Onsager's bound for 39 line charges in an anisotropic harmonic trap

39 classical line charges (or point vortices) move in a plane: 25 of kind A (charge q = 1), 12 of kind B (charge q = 3) and 2 of kind C (charge q = 6). A pair at distance r has the energy −qq′ ln r, and the trap gives each particle q(x² + 2y²)/2. Enclose the lowest energy E₀.

Bounds are rounded outwards (lower ones down, upper ones up). Gaps come from the printed bounds, and shares of the gap are rounded so that they add up.

Onsager's idea is to smear each charge over a disc of radius a. By Newton's theorem that can only lower the repulsions, and it adds the self-energy q²(1/8 − ½ ln a). The result is a charged fluid, whose energy is convex in its density, so it can't lie below the fluid's equilibrium.

The fluid. A uniform ellipse with charge Q = 73 and semi-axes X, Y has the inner field 2Q(x/X, y/Y)/(X + Y). To cancel the trap it needs X(X + Y) = 146 and Y(X + Y) = 73. So (X + Y)² = 219, X = 9.8658 and Y = 4.9329. Its energy is Q²[3/8 − ½ ln((X + Y)/2)] = 5329[3/8 − ¼ ln(219/4)] = −3334.32515.

Smearing also raises a particle's trap energy by (3/8)qa². The two costs are least at a² = (2/3)q, when the disc has the fluid's density, and then total q²(3/8 − ½ ln a). The table uses the unrounded a.
kind | a | cost each | cost in all
A | 0.8165 | 0.4763663 | 11.90916
B | 1.4142 | 1.8154188 | 21.78503
C | 2 | 1.0233507 | 2.04670
Subtracting 35.74089 gives E₀ ≥ −3370.067.

The best of 300 numerical descents gives −3370.067 ≤ E₀ ≤ −3369.621. Smearing adds 34.17 to each of its second moments Σqx², which the table compares with the fluid's.
axis | fluid's edge | farthest particle | fluid's moment | crystal's | smeared crystal's
x | 9.87 | 8.64 | 1776 | 1741 | 1775
y | 4.93 | 4.23 | 444.1 | 410.5 | 444.7

Overlapping discs account for 11.8% of the gap (uncertified, from unrounded values): 16 AA pairs within 1.63, the closest at 1.33 (2.6%); 39 AB pairs within 2.23, the closest at 1.93 (5.9%); 8 AC pairs within 2.82, the closest at 2.59 (1.1%); 5 BB pairs within 2.83, the closest at 2.55 (1.4%) and 5 BC pairs within 3.41, the closest at 3.17 (0.8%). The rest is the smeared crystal's energy above the fluid's. Relative to Σq² = 205, the gap is 0.22%. Other shapes, each at its best size, do no better:
smearing | lower bound | gap
hollow rings | −3380.0 | 5.1%
Gaussian clouds | −3374.03 | 2.2%
discs of one radius, 1.368 | −3379.07 | 4.6%